Ground-state positivity for five Pauli strings on two qubits

Each site has a spin ½ with Pauli matrices X, Y, Z, and a string is a product of these. Without a trial state, bound ⟨O⟩ from below in every ground state, for
  (a) H = −2Z₁ − Y₂ + 2Z₁X₂ + 3Y₁X₂ + X₁Y₂
    O = −Z₁X₂
  (b) H = 2Z₁ − 3Y₂ + 2Z₁X₂ − Y₁X₂ − 3X₁Y₂
    O = −Z₁X₂
  (c) H = Z₁ + Y₂ + Z₁X₂ + 2Y₁X₂ + X₁Y₂
    O = −Y₁X₂

Lower bounds are rounded down. Percentages come from the rounded numbers as printed.

(a) No operator A can lower a ground state's energy E₀, so ⟨A†[H, A]⟩ = ⟨A†(H − E₀)A⟩ ≥ 0. Write Re for the Hermitian part. A commutator with H has mean 0 in any eigenstate. Take
  A₁ = X₁ + 3iY₁ + 3X₁Y₂
    [H, A₁] = −4iY₁ − 12X₁ − 12iY₁Y₂ + 4iY₁X₂ + 12X₁X₂ − 6iZ₁X₂ − 6Z₁Y₂
    Re(A₁†[H, A₁]) = −24 + 76Z₁ + 24Z₁Y₂ − 72Y₂ − 40Z₁X₂ + 24X₂ − 6Y₁X₂ − 18X₁Y₂
  A₂ = 3Y₂ − 7iZ₁Z₂ + Z₁Y₂ + iY₁Z₂
    [H, A₂] = 4iZ₂ − 22Y₂ − 4X₁Z₂ − 14Z₁X₂ + 2Y₁X₂ + 12iZ₁Z₂ + 18iY₁Z₂ − 2iY₁
    Re(A₂†[H, A₂]) = −132 − 46Z₁ − 24X₂ + 100Y₂ − 194Z₁X₂ − 28Y₁X₂ − 2X₁Y₂ + 32Y₁ − 2Z₂ − 2X₁Z₂
  A₃ = 3Y₁X₂ + iX₁ − iX₁X₂ − iY₁Z₂
    [H, A₃] = 12iX₁X₂ + 8Y₁ − 10Y₁X₂ + 6X₁Z₂ + 6iY₁Z₂ − 12iX₁ + 6Z₁X₂ − 6Z₁ − 6Y₂ − 2Z₂
    Re(A₃†[H, A₃]) = −60 + 60Z₁ + 48X₂ − 36Z₁Y₂ + 34Y₂ − 54Z₁X₂ − 18Y₁X₂ − 2X₁Y₂ + 12Y₁ + 12X₁Z₂
  i[H, Z₁Z₂]/2 = Z₁X₂ + 2Y₂, whose mean is 0
  i[H, X₁]/2 = 2Y₁ − 2Y₁X₂ + 3Z₁X₂, whose mean is 0
Let W = Re(A₁†[H, A₁]) + 3Re(A₂†[H, A₂]) + Re(A₃†[H, A₃]) − 131(i[H, Z₁Z₂]/2) − 54(i[H, X₁]/2), and compare it with O term by term:
operator | coefficient in W | in 969·O
Z₁X₂ | −40 + 3·(−194) − 54 − 131 − 54·3 = −969 | −969
Z₁ | 76 + 3·(−46) + 60 = −2 | 0
Z₁Y₂ | 24 − 36 = −12 | 0
Y₂ | −72 + 3·100 + 34 − 131·2 = 0 | 0
X₂ | 24 + 3·(−24) + 48 = 0 | 0
Y₁X₂ | −6 + 3·(−28) − 18 − 54·(−2) = 0 | 0
X₁Y₂ | −18 + 3·(−2) − 2 = −26 | 0
Y₁ | 3·32 + 12 − 54·2 = 0 | 0
Z₂ | 3·(−2) = −6 | 0
X₁Z₂ | 3·(−2) + 12 = 6 | 0
1 | −24 + 3·(−132) − 60 = −480 | 0
So 969·O = W + 480 + 2Z₁ + 12Z₁Y₂ + 26X₁Y₂ + 6Z₂ − 6X₁Z₂. As ⟨W⟩ ≥ 0 and no string's mean exceeds 1 in size, ⟨O⟩ ≥ (480 − 2 − 12 − 26 − 6 − 6)/969 = 428/969 ≥ 0.4416.

Numerically (uncertified) the mean is 0.671, of which the bound proves 66%.

(b) Take
  A₁ = 4Z₂ + 2iZ₁Y₂ − 2Z₁Z₂ + 3iX₂
    [H, A₁] = 8iY₂ − 26Z₂ + 12iZ₁X₂ − 24iX₂ − 16iZ₁Y₂ + 8iY₁Y₂ − 18X₁Z₂ − 12Y₁ − 24iX₁X₂
    Re(A₁†[H, A₁]) = −208 + 104Z₁ + 64X₂ − 96Z₁Y₂ + 198Y₂ − 132Z₁X₂ + 32Y₁X₂ − 144X₁ − 96Y₁Z₂ + 174X₁Y₂
  A₂ = 4Y₁X₂ + 2iX₁ − 3iY₁Z₂ + 3Z₁Z₂
    [H, A₂] = −16iX₁X₂ − 8Y₁ − 12X₁Z₂ + 24iY₁Z₂ − 26Y₁X₂ + (−4 − 18i)Z₁X₂ − 16iX₁ + (6 − 12i)Y₂
    Re(A₂†[H, A₂]) = −208 − 116Z₁ − 64X₂ + 96Z₁Y₂ + 228Y₂ + 144X₁ − 152Z₁X₂ + 96Y₁Z₂ + 26Y₁X₂ − 156X₁Y₂
  i[H, Z₁Z₂]/2 = 3Z₁X₂ + 2Y₂, whose mean is 0
  i[H, X₁]/2 = −2Y₁ − 2Y₁X₂ − Z₁X₂, whose mean is 0
Let W = Re(A₁†[H, A₁]) + Re(A₂†[H, A₂]) − 216(i[H, Z₁Z₂]/2) + 28(i[H, X₁]/2):
operator | in W | in 960·O
Z₁X₂ | −132 − 152 − 216·3 + 28·(−1) = −960 | −960
Z₁ | 104 − 116 = −12 | 0
X₂ | 64 − 64 = 0 | 0
Z₁Y₂ | −96 + 96 = 0 | 0
Y₂ | 198 + 228 − 216·2 = −6 | 0
Y₁X₂ | 32 + 26 + 28·(−2) = 2 | 0
X₁ | −144 + 144 = 0 | 0
Y₁Z₂ | −96 + 96 = 0 | 0
X₁Y₂ | 174 − 156 = 18 | 0
Y₁ | 28·(−2) = −56 | 0
1 | −208 − 208 = −416 | 0
So 960·O = W + 416 + 12Z₁ + 6Y₂ − 2Y₁X₂ − 18X₁Y₂ + 56Y₁. Thus ⟨O⟩ ≥ (416 − 12 − 6 − 2 − 18 − 56)/960 = 161/480 ≥ 0.3354.

Numerically the mean is 0.539, of which the bound proves 62%.

(c) Squares have nonnegative means in any state. Take
  A₁ = 7Y₂ − 5iY₁Z₂ − 4iZ₁Z₂
    [H, A₁] = −10X₁Z₂ + 10Y₁X₂ + 8Z₁X₂ + 14iZ₁Z₂ − 28Y₂ + 28iY₁Z₂
    Re(A₁†[H, A₁]) = −392 − 50Z₁ − 82Y₂ − 210Z₁X₂ − 336Y₁X₂ + 40Y₁
  A₂ = 6 + 9Z₁ − 4iY₁Z₂ − 7iX₁
    A₂†A₂ = 182 + 108Z₁ − 72X₁Z₂ + 126Y₁
  i[H, X₁X₂]/2 = −Y₁X₂ + X₁Z₂ − Y₁ + 2Z₁ + Z₂, whose mean is 0
  i[H, Y₁Z₂]/2 = X₁Z₂ − Y₁X₂ + 2Y₂, whose mean is 0
  i[H, X₁]/2 = −Y₁ − Y₁X₂ + 2Z₁X₂, whose mean is 0
Let W = 2Re(A₁†[H, A₁]) + A₂†A₂ − 4(i[H, X₁X₂]/2) + 82(i[H, Y₁Z₂]/2) + 210(i[H, X₁]/2):
operator | in W | in 960·O
Y₁X₂ | 2·(−336) − 4·(−1) + 82·(−1) + 210·(−1) = −960 | −960
Z₁ | 2·(−50) + 108 − 4·2 = 0 | 0
Y₂ | 2·(−82) + 82·2 = 0 | 0
Z₁X₂ | 2·(−210) + 210·2 = 0 | 0
Y₁ | 2·40 + 126 − 4·(−1) + 210·(−1) = 0 | 0
X₁Z₂ | −72 − 4 + 82 = 6 | 0
Z₂ | −4 | 0
1 | 2·(−392) + 182 = −602 | 0
So 960·O = W + 602 − 6X₁Z₂ + 4Z₂. Thus ⟨O⟩ ≥ (602 − 6 − 4)/960 = 37/60 ≥ 0.6166.

Numerically the mean is 0.733, of which the bound proves 84%.